Which solvable potential comes closest to the Tietz potential?

In the continuum in three dimensions, H = −½∇² + V(r) in atomic units, with V(r) = −5/(r(1 + 2r)²). With n radial nodes, bound the level (n = 0, ℓ = 0) by pointwise comparison with solvable potentials. Errors, in brackets, are relative to the binding energy.

Bounds are rounded outwards (lower ones down, upper ones up). Errors and the gap come from the printed numbers.

Let U be V plus the centrifugal term. If U − W ≥ c everywhere, min–max puts each level above c plus W's level, and U − W ≤ c puts it below. Each c is proved in interval arithmetic, for rounded parameters. Only some of the forms tried are listed. On each side the last is the best, leaving aside any that barely improves on a simpler one. Errors are measured from the middle of the node count's interval.

For n = 0, ℓ = 0, U = −5/(r(1 + 2r)²), and a validated node count gives −2.268 < E < −2.267.
- The Eckart form, W = ½[s(s − 1)α²/sinh²(αr) − bα coth(αr)], has the level ½[−b²/(2n + 2s)² − α²(n + s)²] if b > 2α(n + s)². With α = 2.9, s = 0.97 and b = 8.82: W = −0.1223655/sinh²(2.9r) − 12.789 coth(2.9r) and U − W ≥ 11.776, tightest at r ≈ 0.062 and 0.41. Adding ½[−(8.82/1.94)² − 2.813²] ≈ −14.291 gives E ≥ −2.52 (11%).
- The Coulomb form, W = ½[s(s − 1)/r² − b/r], has the level ½[−b²/(2n + 2s)²]. With s = 1 and b = 6.96: W = −3.48/r and U − W ≤ 5.094, tightest at r ≈ 0.29. Adding ½[−(6.96/2)²] ≈ −6.055 gives E ≤ −0.96 (58%).
- Eckart, with α = 2.5, s = 1 and b = 8.77: W = −10.9625 coth(2.5r) and U − W ≤ 10.971, tightest at r ≈ 0.19 and ∞. Adding ½[−(8.77/2)² − 2.5²] ≈ −12.739 gives E ≤ −1.76 (22%).
- From above, the search found no gain from moving s away from 1 in the Coulomb form.
The gap is 34%. This is how far the two best curves lie from U:
r | 0.073 | 0.18 | 0.38 | 0.72 | 1.2
probability inside r | 2% | 15% | 50% | 85% | 98%
Eckart, below | 0.072 | 0.302 | 0.006 | 0.253 | 0.677
Eckart, above | 2.390 | 0.006 | 0.400 | 0.559 | 0.314